A particle on a triangle with a tail with one lead

A particle hops with amplitude −1 along the bonds 1–2, 1–3, 2–3, 3–4, and along semi-infinite chains: one at site 2. The graph's sites have energies ε, and the chains' sites 0. Is the bottom of the spectrum, E₀, a bound state below the band edge −2?
  (a) ε = (1, 0, 0, 0)
  (b) ε = (0, 0, 1, 0)
  (c) ε = (0, 0, 0, 0)
  (d) ε = (−1, 0, 1, 0)

Bounds are rounded outwards (lower ones down, upper ones up). Percentages come from the rounded numbers as printed.

(a) No hopping is positive, so for any positive ψ, H minus the ratios Hψ/ψ is a sum of squares. The least ratio is therefore a lower bound, even if ψ is not normalizable. Let ψ change by a factor x with each step out along a chain, where the ratio is then −x − 1/x. With x = 2/3 and ψ = (17, 28, 26, 12), Hψ on the graph is
  17 − 28 − 26 = −37, −17 − 26 − 56/3 = −185/3, −17 − 28 − 12 = −57, −26
The least ratio is −185/84 there and −13/6 outside, so E₀ ≥ −185/84 ≥ −2.2024.

For an upper bound, take x = 2/3 and ψ = (5, 8, 7, 3). A chain at site i has the amplitudes ψᵢx, ψᵢx², …, which add ψᵢ²x²/(1 − x²) to the squared norm and −2ψᵢ²x/(1 − x²) to the energy. Over the chains Σψᵢ² = 64, so ⟨H⟩ = [−2(40 + 35 + 56 + 21) + 25 − 64·(12/5)]/[147 + 64·(4/5)] = −2163/991 ≤ −2.1826. As that is below −2, the particle binds.

Hence −2.2024 ≤ E₀ ≤ −2.1826, a gap of 11% of the trial state's binding energy (2.1826 − 2 = 0.1826). Numerically (uncertified) E₀ ≈ −2.1860, so the lower bound has 83% of the slack.

(b) With x = 2/3 and ψ = (22, 28, 19, 9), Hψ is
  −28 − 19 = −47, −22 − 19 − 56/3 = −179/3, 19 − 22 − 28 − 9 = −40, −19
The least ratio is −47/22 there and −13/6 outside, so E₀ ≥ −13/6 ≥ −2.1667.

For an upper bound, take x = 2/3 and ψ = (7, 9, 6, 3). Over the chains Σψᵢ² = 81, so ⟨H⟩ = [−2(63 + 42 + 54 + 18) + 36 − 81·(12/5)]/[175 + 81·(4/5)] = −2562/1199 ≤ −2.1367. As that is below −2, the particle binds.

Hence −2.1667 ≤ E₀ ≤ −2.1367, a gap of 22% of the trial state's binding energy (2.1367 − 2 = 0.1367). Numerically E₀ ≈ −2.1377, so the lower bound has 97% of the slack.

(c) With x = 5/9 and ψ = (20, 24, 23, 10), Hψ is
  −24 − 23 = −47, −20 − 23 − 40/3 = −169/3, −20 − 24 − 10 = −54, −23
The least ratio is −47/20 there and −106/45 outside, so E₀ ≥ −106/45 ≥ −2.3556.

For an upper bound, take x = 4/7 and ψ = (6, 7, 7, 3). Over the chains Σψᵢ² = 49, so ⟨H⟩ = [−2(42 + 42 + 49 + 21) − 49·(56/33)]/[143 + 49·(16/33)] ≤ −2.3456. As that is below −2, the particle binds.

Hence −2.3556 ≤ E₀ ≤ −2.3456, a gap of 2.9% of the trial state's binding energy (2.3456 − 2 = 0.3456). Numerically E₀ ≈ −2.34668, so the lower bound has 89% of the slack.

(d) With x = 6/11 and ψ = (26, 22, 16, 7), Hψ is
  −26 − 22 − 16 = −64, −26 − 16 − 12 = −54, 16 − 26 − 22 − 7 = −39, −16
The least ratio is −32/13 there and −157/66 outside, so E₀ ≥ −32/13 ≥ −2.4616.

For an upper bound, take x = 1/2 and ψ = (8, 7, 5, 2). Over the chains Σψᵢ² = 49, so ⟨H⟩ = [−2(56 + 40 + 35 + 10) − 64 + 25 − 49·(4/3)]/[142 + 49·(1/3)] = −2.44. As that is below −2, the particle binds.

Hence −2.4616 ≤ E₀ ≤ −2.44, a gap of 4.9% of the trial state's binding energy (2.44 − 2 = 0.44). Numerically E₀ ≈ −2.4414, so the lower bound has 94% of the slack.